Two-sided bounds on the three lowest M = 0⁺ levels of charges −1, −1, +4 with masses 1.2, 1, ∞ in a plane

Particles 1, 2 and 3 have charges −1, −1, +4 and masses 1.2, 1, ∞, and move in a continuous plane, with 1/r potentials. With ħ = 1,
H = p₁²/2.4 + p₂²/2 − 4/r₁ − 4/r₂ + 1/r₁₂,
where r₁ and r₂ are measured from particle 3.
The M = 0⁺ sector has angular momentum 0 and even parity under reflection. Its continuum starts at E∞ = −38.4, the 1s energy of the pair (1, 3). Enclose its lowest levels E₁ ≤ E₂ ≤ E₃, relative to the binding energies Bₖ = E∞ − Eₖ.

Bounds and the final ranges are rounded outwards (lower ends down, upper ends up). Gaps, shortfalls and percentages come from the printed numbers, unless stated otherwise.

Dropping the repulsion. Removing the positive term 1/r₁₂ lowers every level and leaves the hydrogenic energies −9.6/(n₁ − ½)² − 8/(n₂ − ½)², of which those with both particles above 1s lie in the continuum. So E₁ ≥ −70.400 (1s1s), E₂ ≥ −41.956 (1s2s), E₃ ≥ −39.680 (1s3s) and E₄ ≥ −39.054 (1s4s). Particle 1's orbital is named first. The radial functions begin 1s ∝ exp(−9.6r₁), 1s ∝ exp(−8r₂), 2s ∝ (1 − (16/3)r₂) exp(−(8/3)r₂), 3s ∝ (1 − 6.4r₂ + 5.12r₂²) exp(−1.6r₂) and 4s ∝ (1 − (48/7)r₂ + 7.84r₂² − 1.99r₂³) exp(−(8/7)r₂).

Bazley's projection. Part of the repulsion can be put back: summed over the lowest j of these states, Cauchy–Schwarz gives 1/r₁₂ ≥ Σ |m⟩(D⁻¹)ₘₙ⟨n| with Dₘₙ = ⟨m|r₁₂|n⟩. For 1s1s, 1s2s, 1s3s and 1s4s,
D ≈ [0.169, −0.0353, −0.0149, −0.00874; −0.0353, 0.882, −0.279, −0.120; −0.0149, −0.279, 2.38, −0.685; −0.00874, −0.120, −0.685, 4.63],
D⁻¹ ≈ [5.98, 0.268, 0.0774, 0.0297; 0.268, 1.20, 0.158, 0.0551; 0.0774, 0.158, 0.460, 0.0723; 0.0297, 0.0551, 0.0723, 0.228],
whose diagonal keeps 58%, 76%, 77% and 73% of their mean repulsions 10.3, 1.58, 0.597 and 0.311. Adding such a matrix, unrounded, to the j energies and diagonalizing gives the bounds below, for some of the j tried. States left out keep their energies, and are named in brackets where they set a bound.
j | up to | E₁ ≥ | E₂ ≥ | E₃ ≥ | E₄ ≥
1 | 1s1s | −64.492 | −41.956 (1s2s) | −39.680 (1s3s) | −39.054 (1s4s)
2 | 1s2s | −64.445 | −40.810 | −39.680 (1s3s) | −39.054 (1s4s)
3 | 1s3s | −64.435 | −40.777 | −39.230 | −39.054 (1s4s)
4 | 1s4s | −64.431 | −40.768 | −39.219 | −38.809
5 | 1s5s | −64.430 | −40.764 | −39.215 | −38.807
9 | 1s9s | −64.428 | −40.760 | −39.211 | −38.804

Temple and Lehmann. Take the bound on E₄ as ρ = −38.804. No level lies between E₃ and ρ, so (H − E₃)(H + 38.804) ≥ 0. Any ψ with ⟨H⟩ < −38.804 and variance σ² then gives E₃ ≥ ⟨H⟩ − σ²/(−38.804 − ⟨H⟩). Temple's bound uses the third Rayleigh–Ritz function, and Lehmann's the function that maximizes the right-hand side, among
ψ = P(Ω) exp(−9.6r₁ − 2r₂) + P(Ω − 1) exp(−2.4r₁ − 8r₂) + P(Ω − 2) exp(−11r₁ − 11r₂),
where each P(n) is a polynomial of degree n in r₁, r₂, r₁₂ (absent for n < 0). In a plane 1/r isn't square-integrable, so ‖Hψ‖ is finite only if the poles cancel. P is therefore restricted so that each term has the logarithmic slopes −9.6 in r₁, −8 in r₂ and 12/11 in r₁₂ at every contact where it doesn't vanish. The first that qualifies is, to three digits,
(1 − 6r₂ + 1.09r₁₂ − 6.55r₂r₁₂) exp(−9.6r₁ − 2r₂).
For φ = exp(−9.6r₁ − 2r₂), with θᵢ the angle at particle i,
Hφ/φ ≈ −40.4 − 3/r₂ + 1/r₁₂,
[H, r₁₂]φ/φ ≈ −0.917/r₁₂ + 8 cos θ₁ + 2 cos θ₂,
so a factor 1 + 1.09r₁₂ cancels φ's pole at r₁₂ = 0. The table gives the Ritz upper bound, that function's variance, the two lower bounds, and the gap from Lehmann to Ritz.
Ω | terms | Ritz | σ² | Temple | Lehmann | gap/B₃ | seconds
3 | 11 | −38.95 | 5.87 | −80 | −40.5 | 2.1 | 0.2
4 | 31 | −39.13 | 0.667 | −41.2 | −39.53 | 0.53 | 0.3
5 | 68 | −39.149 | 0.0238 | −39.218 | −39.166 | 0.023 | 0.5
6 | 123 | −39.1505 | 0.00716 | −39.172 | −39.1568 | 0.0084 | 1
7 | 199 | −39.1507 | 0.00133 | −39.1546 | −39.1527 | 0.0027 | 3
8 | 299 | −39.15076 | 5.39e-4 | −39.1524 | −39.15174 | 0.0013 | 5
Interval arithmetic certifies −39.15174 ≤ E₃ ≤ −39.15076, and the upper bound gives the scale B₃ ≈ 0.7508.

Uncertified moments of three trial functions for E₃:
function | Ritz, Ω = 4 | Lehmann, Ω = 4 | Ritz, Ω = 8
⟨r₁⟩ | 0.1044 | 0.1045 | 0.1043
⟨r₂⟩ | 2.781 | 2.701 | 3.037
⟨r₁₂⟩ | 2.783 | 2.703 | 3.040
⟨1/r₁₂⟩ | 0.4943 | 0.4620 | 0.4624

Level 2. The lower bound on E₃, rounded down, now serves as ρ = −39.16, with
ψ = P(Ω) exp(−9.6r₁ − 3.4r₂) + P(Ω − 1) exp(−4.1r₁ − 8r₂) + P(Ω − 2) exp(−14r₁ − 14r₂). Its first term has Hφ/φ ≈ −44.18 − 2.3/r₂ + 1/r₁₂.
Ω | terms | Ritz | σ² | Temple | Lehmann | gap/B₂ | seconds
2 | 2 | −40.1 | 25.0 | −67 | −52 | 5.6 | 0.03
3 | 11 | −40.51 | 0.899 | −41.18 | −41.07 | 0.26 | 0.09
4 | 31 | −40.54 | 0.225 | −40.71 | −40.66 | 0.056 | 0.2
5 | 68 | −40.5435 | 0.0162 | −40.556 | −40.5490 | 0.0026 | 0.3
6 | 123 | −40.5436 | 0.00501 | −40.5473 | −40.5459 | 0.0011 | 0.9
7 | 199 | −40.54368 | 0.00165 | −40.5449 | −40.54446 | 3.6e-4 | 2
8 | 299 | −40.543687 | 8.49e-4 | −40.54431 | −40.54408 | 1.8e-4 | 6
So −40.54408 ≤ E₂ ≤ −40.543687, and the upper bound gives the scale B₂ ≈ 2.144.

Lehmann's bound on E₂ at Ω = 6, with other proved values of ρ, each rounded down, and its shortfall from the upper bound −40.543687:
level that ρ bounds, and how | ρ | E₂ ≥ | shortfall/B₂
E₃, no repulsion | −39.68 | −40.5472 | 0.0016
E₃, Bazley, j = 9 | −39.22 | −40.5460 | 0.0011
E₃, as above | −39.16 | −40.5459 | 0.0010
Lehmann's method can also skip a level. Bazley gives E₄ ≥ −38.81, and if (H − E)(H + 38.81) is negative on a two-dimensional space, then two levels lie in between, so E₂ > E. At Ω = 6 that gives E₂ ≥ −40.5455, and cuts the shortfall from 0.0010 to 8.5e-4 B₂.

Level 1. The lower bound on E₂, rounded down, now serves as ρ = −40.6, with
ψ = P(Ω) exp(−9.6r₁ − 11r₂) + P(Ω − 1) exp(−14r₁ − 8r₂) + P(Ω − 1) exp(−31r₁ − 31r₂). Its first term has Hφ/φ ≈ −98.9 + 1.5/r₂ + 1/r₁₂.
Ω | terms | Ritz | σ² | Temple | Lehmann | gap/B₁ | seconds
2 | 2 | −60.3 | 57.5 | −63.3 | −62.5 | 0.098 | 0.03
3 | 12 | −60.8106 | 1.201 | −60.871 | −60.853 | 0.0019 | 0.1
4 | 38 | −60.8162 | 0.120 | −60.8222 | −60.8189 | 1.2e-4 | 0.2
5 | 80 | −60.816447 | 0.0179 | −60.81734 | −60.81688 | 1.9e-5 | 0.5
6 | 141 | −60.816455 | 0.00331 | −60.81662 | −60.81656 | 4.7e-6 | 1
7 | 224 | −60.8164559 | 0.00156 | −60.816534 | −60.816504 | 2.1e-6 | 4
So −60.816504 ≤ E₁ ≤ −60.8164559, and the upper bound gives the scale B₁ ≈ 22.42.

What mattered for E₁. With the space at Ω = 5 restricted in one way at a time, the unrounded bounds lie this far from the unrounded Ritz value at Ω = 7, in units of B₁:
restriction | terms | Ritz above | Lehmann below
full space | 80 | 3.7e-7 | 1.9e-5
without exp(−14r₁ − 8r₂) | 59 | 8.6e-7 | 2.7e-5
without exp(−31r₁ − 31r₂) | 60 | 6.5e-6 | 4.4e-4
Lifting the cusp conditions, at the price of an infinite variance, takes the Ritz excess from 2.6e-4 to 3.2e-5 at Ω = 3 (40 terms), from 9.7e-6 to 1.5e-6 at Ω = 4 (75 terms) and from 3.7e-7 to 1.2e-7 at Ω = 5 (126 terms).

Bazley's slack. At j = 9, with an eigenvector of about 1.00 1s1s − 0.012 1s2s − 0.0033 1s3s − 0.0015 1s4s + …, the bound E₁ ≥ −64.428 falls short of the best upper bound by 0.16 B₁. By the unrounded bounds, adding the single state 2s2s recovers 0.0054% of the shortfall and 2p2p 0.082%. Adding 2s3s recovers under 0.001%. These gains needn't add, and these states together recover 0.12%.

What follows. Far out, particle 2 feels −3/r, so B = 4.5/ν² defines an effective quantum number ν. The last 3 columns show how far each lower bound falls short of the best upper one, divided by that level's scale.
k | Bₖ | ν | no repulsion | Bazley | Lehmann
1 | 22.4164559 to 22.4165040 | 0.448 to 0.449 | 0.43 | 0.16 | 2.1e-6
2 | 2.143687 to 2.144080 | 1.448 to 1.449 | 0.66 | 0.10 | 1.8e-4
3 | 0.75076 to 0.75174 | 2.446 to 2.449 | 0.70 | 0.080 | 0.0013